Ground-state bootstrap of three coupled Kerr oscillators with one-photon driving

Bosonic modes a, b and c have, with no cut-off on the number of quanta,
  H = a†²a² − 2a†a − 0.5(a† + a) + b†²b² − 2b†b − 0.5(b† + b) + c†²c² − 2c†c − 0.5(c† + c) + 0.5a†b†ab + 0.5a†c†ac.
Bound its lowest eigenvalue E₀ on both sides.

Bounds, including derived ones, are rounded outwards (lower ones down, upper ones up). Widths and growth factors come from the printed numbers, and keep two significant digits.

Means are taken in a ground state, averaged over (b, c) → (c, b) and complex conjugation, so they are real. The equations of motion are
  [a, H] = 2a†a² + 0.5b†ab + 0.5c†ac − 2a − 0.5
  [b, H] = 0.5a†ab + 2b†b² − 2b − 0.5
  [c, H] = 0.5a†ac + 2c†c² − 2c − 0.5
Stationarity, ⟨[O, H]⟩ = 0, gives
  O = a: 2⟨a†a²⟩ + 0.5⟨b†ab⟩ + 0.5⟨c†ac⟩ − 2⟨a⟩ − 0.5 = 0
  O = b: 0.5⟨a†ab⟩ + 2⟨b†b²⟩ − 2⟨b⟩ − 0.5 = 0
  O = a²: 4⟨a†a³⟩ + ⟨b†a²b⟩ + ⟨c†a²c⟩ − 2⟨a²⟩ − ⟨a⟩ = 0
  O = a†b: −1.5⟨a†b†a²⟩ + 1.5⟨b†²ab⟩ − 0.5⟨b†c†ac⟩ − 0.5⟨a⟩ + 0.5⟨b⟩ = 0
  O = ab: 2.5⟨a†a²b⟩ + 2.5⟨b†ab²⟩ + 0.5⟨c†abc⟩ − 3.5⟨ab⟩ − 0.5⟨a⟩ − 0.5⟨b⟩ = 0
No operator lowers the ground energy, so ⟨O†[H, O]⟩ ≥ 0:
  O = a: −2⟨a†²a²⟩ − 0.5⟨a†b†ab⟩ − 0.5⟨a†c†ac⟩ + 2⟨a†a⟩ + 0.5⟨a⟩ ≥ 0
  O = a†: 2⟨a†²a²⟩ + 0.5⟨a†b†ab⟩ + 0.5⟨a†c†ac⟩ + 2⟨a†a⟩ + 0.5⟨b†b⟩ + 0.5⟨c†c⟩ − 0.5⟨a⟩ − 2 ≥ 0
  O = b: −0.5⟨a†b†ab⟩ − 2⟨b†²b²⟩ + 2⟨b†b⟩ + 0.5⟨b⟩ ≥ 0
  O = b†: 0.5⟨a†b†ab⟩ + 2⟨b†²b²⟩ + 0.5⟨a†a⟩ + 2⟨b†b⟩ − 0.5⟨b⟩ − 2 ≥ 0
  O = a†a: 0.5⟨a⟩ ≥ 0
  O = a†b: 1.5⟨a†²b†a²b⟩ − 1.5⟨a†b†²ab²⟩ + 0.5⟨a†b†c†abc⟩ + 3⟨a†b†ab⟩ − 1.5⟨b†²b²⟩ + 0.5⟨b†c†bc⟩ + 0.5⟨a†ab⟩ − 0.5⟨b†ab⟩ + 0.5⟨b⟩ ≥ 0

By themselves, squares O†O with O above degree 2 add nothing, since their leading terms can't cancel. They count in the rows that impose both ⟨O†O⟩ ≥ 0 and ⟨O†[H, O]⟩ ≥ 0. The table has the least and greatest ⟨H⟩ that the constraints allow, for all O up to a degree, from exactly checked semidefinite duals. The width between them is relative to 1.76, the best upper bound's gain over the best coherent state, whose energy is about −5.061.

constraints | free moments | lower | upper | width | seconds
squares only | 64 | −6.862 | none | — | 0.1
both, degree 2 | 110 | −6.860 | −4.28 | 1.5 | 0.6
both, degree 3 | 410 | −6.82599 | −6.8201 | 0.0033 | 50

A trial state with 18 oscillator states a mode gives E₀ ≤ −6.82583. With constraints left out at degree 3, each bound's distance from the opposite end of the best interval, [−6.82599, −6.82583], grows by the factor in brackets:

restriction | lower | upper
O above degree 2 only annihilates | −6.848 (×140) | −5.38 (×250)
O above degree 2 has at most one creation operator | −6.846 (×130) | −6.03 (×140)
no O above degree 2 mixes modes | −6.850 (×150) | −5.95 (×150)
⟨O†[H, O]⟩ ≥ 0 only to degree 2, stationarity kept | −6.842 (×100) | −6.17 (×110)
⟨O†O⟩ only to degree 2 | −6.847 (×130) | −6.736 (×15)

With ⟨H⟩ at most the trial state's energy, the constraints bound other means, beside uncertified values.

mean of | certified at degree 3 | an optimum with squares only
a†a | [0.98644, 0.98721] | 0.98
b†b | [1.35986, 1.36055] | 1.39
a†²a² | [0.28536, 0.28606] | 0.27
a† + a | [1.58362, 1.58443] | 1.58
a†² + a² | [0.65379, 0.65432] | 0.63
a†b + b†a | [1.6142, 1.6163] | 1.58
a†b† + ab | [1.3497, 1.3514] | 1.32
a†b†ab | [1.3032, 1.3045] | 1.32

The best coherent state, rounded to a = 0.9, b = 1 and c = 1, gives E₀ ≤ −5.053. On the Fock states |1, 1, 1⟩, |1, 1, 2⟩, |1, 2, 1⟩, |1, 2, 2⟩, |2, 1, 1⟩,
  H = [−5, −0.5√2, −0.5√2, 0, −0.5√2; −0.5√2, −4.5, 0, −0.5√2, 0; −0.5√2, 0, −4.5, −0.5√2, 0; 0, −0.5√2, −0.5√2, −4, 0; −0.5√2, 0, 0, 0, −4],
and the vector (1, 0.62, 0.62, 0.41, 0.33) gives E₀ ≤ −6.11. The ratio ⟨a†²a²⟩/⟨a†a⟩² is in [0.2928, 0.2940], so the number distribution is narrower than Poisson's. The covariance of a†a and b†b is negative, in [−0.0400, −0.0369].